Casimir bounds for Mn₄ as a cubane

Site 1 is Mn⁴⁺ (s = 3/2); sites 2, 3, 4 are Mn³⁺ (s = 2). H = Σ J Sᵢ·Sⱼ over 6 bonds (model values, cm⁻¹):
J = 60 on 1–2, 1–3, 1–4
J = −20 on 2–3, 2–4, 3–4
Bound E₀, the lowest of its 500 energies, by splitting H into solvable pieces.

Bounds are rounded outwards (lower ones down, upper ones up). Gaps come from the printed bounds.

If H is a sum of pieces, E₀ is at least the sum of their lowest eigenvalues. S(A) sums the spins on the sites A, so S(A)² = Σ s(s+1) + 2Σ Sᵢ·Sⱼ. Two such spins of sizes a and b, coupled to c (written a ⊗ b → c), have S(A)·S(B) = [c(c+1) − a(a+1) − b(b+1)]/2. Images are under the 6 symmetries generated by (3 4) and (2 3).

Minimizing each bond, E₀ ≥ −3×60×(3/2)×(2 + 1) − 3×20×2×2 = −1050. That would need S₁·S(2,3,4) = −3×4.5 = −13.5, below its minimum −10.5.

A star is a site with some of its neighbours. A linear program shares the couplings among stars:
  60 S₁·S(2,3,4) ≥ −60×(3/2)×(6 + 1) = −630
  −20 S₂·S₃ ≥ −20×2×2 = −80; likewise S₂·S₄ and S₃·S₄
So E₀ ≥ −630 − 3×80 = −870.

Any state's mean energy bounds E₀ from above. A collinear state with 2, 3, 4 down satisfies every bond and gives −3×180 − 3×80 = −780. In a coupled state Sᵢ acts as gᵢS(A) (projection theorem), with g = 1 at first. Joining A to B adds the energy K times the product S(A)·S(B), where K = Σ J gᵢgⱼ over the bonds between them:
  Align S(2,3,4) to 6: g = 1/3, inner bonds −3×20×4 = −240.
  S₁ with S(2,3,4), 3/2 ⊗ 6 → 9/2: product (24.75 − 3.75 − 42)/2 = −10.5, K = 3×60×(1/3) = 60, energy −630.
So E₀ ≤ −240 − 630 = −870, with S = 9/2.

method | certified E₀ | relative gap to −870.00
6 bonds | ≥ −1050.00 | 21%
+ 16 stars | ≥ −870.00 | 0
SDP, ⟨O†O⟩ ≥ 0 for O linear in the spins (2 moments, <0.1 s) | ≥ −1213.82 | 40%
SDP, O quadratic (8 moments, <0.1 s) | ≥ −870.001 | <0.001%
collinear | ≤ −780.00 | 10%
coupled | ≤ −870.00 | 0

The bounds meet: E₀ = −870 cm⁻¹ exactly, and the coupled state minimizes every piece of the last split at once.